Bounds along a uniform stretch of Li₂H⁵⁺ (line)

Two electrons move in the continuum around fixed nuclei: Li(1), H and Li(2) lie on a line in that order, with spacing R. In atomic units Ĥ = h₁ + h₂ + 1/r₁₂ + 10.5/R, with h = −∇²/2 − 3/r_Li(1) − 1/r_H − 3/r_Li(2), and the last term of Ĥ is the Coulomb energy among the centres. A third electron is also added, with its own h and repulsions. The point group is D∞h, of whose rotations about the z axis only multiples of 45° are used to sort the states. Enclose the lowest singlet, triplet, doublet and quartet at R = 0.6, 1 and 2, and the two-electron levels between those sizes.

Bounds are rounded outwards (lower ones down, upper ones up), with a²L rounded down and the tangents' coefficients up. Gaps come from the printed numbers.

Certified lower bounds on the lowest few levels of h are:

R | 1σg | 1σu | 2σg | 1πu
0.6 | −9.471 | −7.773 | −3.755 | −4.352
1 | −7.253 | −6.914 | −4.212 | −3.514
2 | −5.759 | −5.757 | −3.297 | −2.444

The electrons' repulsion is positive, so filling those levels gives a lower bound, called bare. Bazley's bound restores part of the repulsion, by the Cauchy–Schwarz inequality 1/r₁₂ ≥ (Q r₁₂ Q)⁻¹ on a set Q of orbital pairs. Correlated Gaussians give the upper bound. If that lies below Bazley's bound ρ on the next level of the same symmetry (or a later one, if several are treated together), their residual, weighted by the inverse kinetic energy, gives a third lower bound (Temple and Lehmann). The lowest singlet has no node and so is totally symmetric, while for other spins the lower bounds are taken over every symmetry and Gaussians are tried in the likeliest. The leading configurations' weights are uncertified. These first tables omit the Coulomb energy among the centres, and give in brackets the gap to the upper bound as a share of the trial function's mean electron repulsion W.

R | lowest singlet found | W | bare | Bazley | ρ | best enclosure
0.6 | ¹Σg⁺ (1σg)² 97% | 1.328 | −18.942 | −17.559 (4.8%) | −14.221 | [−17.49516810, −17.49516239] (0.00043%)
1 | ¹Σg⁺ (1σg)² 75%, (1σu)² 24% | 0.632 | −14.506 | −13.712 (2.4%) | −12.522 | [−13.6969635, −13.6969495] (0.0022%)
2 | ¹Σg⁺ (1σg)² 50%, (1σu)² 49% | 0.253 | −11.518 | −11.263 (1.6%) | −9.962 | [−11.25904210, −11.25903611] (0.0024%)

R | lowest triplet found | W | bare | Bazley | ρ | best enclosure
0.6 | ³Σu⁺ 1σg 1σu over 99% | 0.904 | −17.244 | −16.334 (1.3%) | −11.765 | [−16.32202617, −16.32202234] (0.00042%)
1 | ³Σu⁺ 1σg 1σu over 99% | 0.549 | −14.167 | −13.614 (1.4%) | −10.365 | [−13.6064187, −13.6064006] (0.0033%)
2 | ³Σu⁺ 1σg 1σu over 99% | 0.253 | −11.516 | −11.263 (1.6%) | −8.583 | [−11.25903342, −11.25903067] (0.0011%)

R | lowest doublet found | W | bare | Bazley | ρ | best enclosure
0.6 | ²Σu⁺ | 3.619 | −26.715 | −23.088 (4.8%) | −19.281 | [−22.91456, −22.91333] (0.034%)
1 | ²Σu⁺ | 2.644 | −21.420 | −18.775 (5.5%) | −15.991 | [−18.62970, −18.62837] (0.050%)
2 | ²Σu⁺ | 2.056 | −17.275 | −15.216 (7.8%) | −13.533 | [−15.209, −15.055466] (7.5%)

R | lowest quartet found | W | bare | Bazley | ρ | best enclosure
0.6 | ⁴Πg | 2.510 | −21.596 | −18.996 (1.7%) | −17.584 | [−18.95673, −18.95348] (0.13%)
1 | ⁴Σu⁺ | 2.098 | −18.379 | −16.276 (2.8%) | −15.429 | [−16.22271, −16.21821] (0.21%)
2 | ⁴Σu⁺ | 1.227 | −14.813 | −13.583 (1.4%) | −12.601 | [−13.56687, −13.56584] (0.084%)

The other symmetries are above −18.579 at R = 0.6 and above −15.813 at 1, so ⁴Πg and ⁴Σu⁺ cross between those sizes.

R | triplet − singlet with Bazley's bounds | with the best
0.6 | [1.16116239, 1.23697766] | [1.17313622, 1.17314576]
1 | [0.0829495, 0.1055994] | [0.0905308, 0.0905629]
2 | [−0.00396389, 0.00396933] | [0.00000269, 0.00001143]

Scaling lengths by R turns R²Ĥ into a kinetic energy plus R times a fixed potential, so for the total energy R²E is concave. At each size a, adding the centres' unrounded energy gives totals L ≤ E ≤ U. Chords of a²L bound R²E from below, and the trial function, of kinetic energy T, gives the tangent a²T + a(U − T)R from above. U is raised by 0.0001, which covers the rounding of T for R ≥ a/2.

a | singlet [L, U] | T | a²L | tangent | halfway to the next size
0.6 | [0.0048, 0.0050] | 8.2719 | 0.0017 | 2.9779 − 4.9601R | E(0.8) ∈ [−2.50, −1.54]
1 | [−3.1970, −3.1968] | 8.3065 | −3.1970 | 8.3065 − 11.5033R | E(1.5) ∈ [−6.1, −4.0]
2 | [−6.0091, −6.0089] | 8.9698 | −24.0364 | 35.8792 − 29.9574R | —

a | triplet [L, U] | T | a²L | tangent | halfway to the next size
0.6 | [1.1779, 1.1781] | 10.6654 | 0.4240 | 3.8396 − 5.6923R | E(0.8) ∈ [−2.10, −1.11]
1 | [−3.1065, −3.1063] | 8.9425 | −3.1065 | 8.9425 − 12.0488R | E(1.5) ∈ [−6.1, −4.0]
2 | [−6.0091, −6.0089] | 8.9699 | −24.0364 | 35.8796 − 29.9576R | —